The order of the low levels of BHe₂⁷⁺ (line with spacings R and 3R/2, R = 0.8 bohr)

Two electrons move in the continuum around fixed nuclei: He(1), B and He(2) lie on a line in that order, with spacings R and 3R/2, where R = 0.8. In atomic units Ĥ = h₁ + h₂ + 1/r₁₂, with h = −∇²/2 − 2/r_He(1) − 5/r_B − 2/r_He(2). Energies omit the nuclear repulsion, 10/0.8 + 10/1.2 + 4/2 ≈ 22.833. The point group is C∞v, of whose rotations about the z axis only multiples of 45° are used to sort the states. Levels are numbered 1¹Σ⁺, 2¹Σ⁺, … in each sector. How much of their order can be proved?

Bounds are rounded outwards (lower ones down, upper ones up). Gaps come from the printed numbers.

The states of h below −1.99 are counted by the eigenvalues above 1 of its Birman–Schwinger kernel. Expanding that in 1950 Sturmians, with a bound on the rest, shows that eigenvalue number 31 is at most 0.966, so there are only 30: 10×σ + 6×π + 3×δ + φ. Gaussian orbitals |i⟩ approximate those, and 6×σ + 3×π + δ more allow for correlation. Bounds on their residuals prove h ≥ Σ eᵢ|i⟩⟨i| − 1.99(1 − P), where P projects on all 44. These are the main ones used below, with their radius about the centre of charge, their mean inverse distance from each kind of centre (which shows where they sit) and their e:

orbital | √⟨r²⟩ | ⟨1/r_He(1)⟩ | ⟨1/r_B⟩ | ⟨1/r_He(2)⟩ | e
1σ | 0.363 | 1.28 | 4.99 | 0.83 | −16.692
2σ | 0.939 | 2.27 | 1.47 | 0.78 | −8.285
3σ | 1.10 | 0.89 | 1.30 | 1.77 | −7.227
1π | 0.921 | 1.01 | 1.45 | 0.74 | −6.485
4σ | 1.3 | 0.82 | 1.08 | 1.20 | −4.991
2π | 1.4 | 0.80 | 0.83 | 0.81 | −4.160
5σ | 1.6 | 0.92 | 0.95 | 0.75 | −3.979
1δ | 1.6 | 0.67 | 0.78 | 0.58 | −3.652
6σ | 2.0 | 0.78 | 0.80 | 0.55 | −3.539

Without repulsion a configuration has its bare energy, the sum of its e. A state with an electron outside P is only known to lie above −16.692 − 1.99 = −18.682, a ceiling on every bound from these orbitals. Bazley's projection restores part of the repulsion: by Cauchy–Schwarz, 1/r₁₂ is at least the operator that is (Q r₁₂ Q)⁻¹ on a set Q of configurations and 0 elsewhere, so that replacement lowers every level. Here Q holds all 1936 products, and the true Ĥ in the same space gives upper bounds (35 s). Each gap is relative to the level's distance below the one-electron ion at −16.688.

level | leading configuration (uncertified) | its bare energy | lower | upper | gap
1¹Σ⁺ | (1σ)² 98% | −16.692 − 16.692 = −33.384 | −30.666 | −30.407 | 1.9%
1³Σ⁺ | 1σ 2σ 99% | −16.692 − 8.285 = −24.977 | −23.770 | −23.744 | 0.37%
2¹Σ⁺ | 1σ 2σ 95% | −16.692 − 8.285 = −24.977 | −23.599 | −23.537 | 0.91%
2³Σ⁺ | 1σ 3σ 99% | −16.692 − 7.227 = −23.919 | −22.947 | −22.931 | 0.26%
3¹Σ⁺ | 1σ 3σ 94% | −16.692 − 7.227 = −23.919 | −22.800 | −22.738 | 1.0%
1³Π | 1σ 1π 98% | −16.692 − 6.485 = −23.177 | −21.970 | −21.946 | 0.46%
1¹Π | 1σ 1π 97% | −16.692 − 6.485 = −23.177 | −21.832 | −21.778 | 1.1%
3³Σ⁺ | 1σ 4σ 98% | −16.692 − 4.991 = −21.683 | −20.786 | −20.765 | 0.52%
4¹Σ⁺ | 1σ 4σ 95% | −16.692 − 4.991 = −21.683 | −20.720 | −20.677 | 1.1%
2³Π | 1σ 2π 98% | −16.692 − 4.160 = −20.852 | −20.076 | −20.056 | 0.59%
2¹Π | 1σ 2π 98% | −16.692 − 4.160 = −20.852 | −20.070 | −20.048 | 0.65%
4³Σ⁺ | 1σ 5σ 94% | −16.692 − 3.979 = −20.671 | −19.888 | −19.866 | 0.69%
5¹Σ⁺ | 1σ 5σ 90% | −16.692 − 3.979 = −20.671 | −19.833 | −19.791 | 1.4%
1³Δ | 1σ 1δ 97% | −16.692 − 3.652 = −20.344 | −19.621 | −19.600 | 0.72%
1¹Δ | 1σ 1δ 97% | −16.692 − 3.652 = −20.344 | −19.618 | −19.595 | 0.79%
5³Σ⁺ | 1σ 6σ 96% | −16.692 − 3.539 = −20.231 | −19.612 | −19.593 | 0.65%

The same calculation puts every other level at −19.552 or above, so exactly 5·1 + 3·2 + 5·3 + 3·6 = 44 states lie lower, counting each level's spin and spatial degeneracy. The proved order is 1¹Σ⁺ < 1³Σ⁺ < 2¹Σ⁺ < 2³Σ⁺ < 3¹Σ⁺ < 1³Π < 1¹Π < 3³Σ⁺ < 4¹Σ⁺ < {2³Π, 2¹Π} < 4³Σ⁺ < 5¹Σ⁺ < {1³Δ, 1¹Δ, 5³Σ⁺}, with overlapping enclosures in braces.

Separate Temple–Lehmann bounds with correlated Gaussians narrow 1¹Σ⁺ to [−30.4197697, −30.4197566], 1³Σ⁺ to [−23.74775, −23.74638], 2¹Σ⁺ to [−23.54285, −23.54224], 3¹Σ⁺ to [−22.7455, −22.7444] and 1³Π to [−21.95070, −21.94960].

Where one configuration makes up at least half of both a triplet and a singlet of the same symmetry, the best of these enclosures test Hund's rule. The means are those of the pure configuration in each spin:

configuration | levels | ⟨r₁₂⟩ | ⟨1/r₁₂⟩ | singlet − triplet | lower level
1σ 2σ | 1³Σ⁺, 2¹Σ⁺ | 0.925, 0.850 | 1.26, 1.52 | [0.20353, 0.20551] | triplet
1σ 3σ | 2³Σ⁺, 3¹Σ⁺ | 1.14, 1.12 | 1.00, 1.21 | [0.1855, 0.2026] | triplet
1σ 1π | 1³Π, 1¹Π | 0.934, 0.866 | 1.27, 1.51 | [0.11760, 0.17270] | triplet
1σ 4σ | 3³Σ⁺, 4¹Σ⁺ | 1.26, 1.25 | 0.936, 1.05 | [0.045, 0.109] | triplet
1σ 2π | 2³Π, 2¹Π | 1.41, 1.40 | 0.822, 0.835 | [−0.014, 0.028] | undecided
1σ 5σ | 4³Σ⁺, 5¹Σ⁺ | 1.53, 1.51 | 0.859, 0.970 | [0.033, 0.097] | triplet
1σ 1δ | 1³Δ, 1¹Δ | 1.50, 1.50 | 0.774, 0.783 | [−0.018, 0.026] | undecided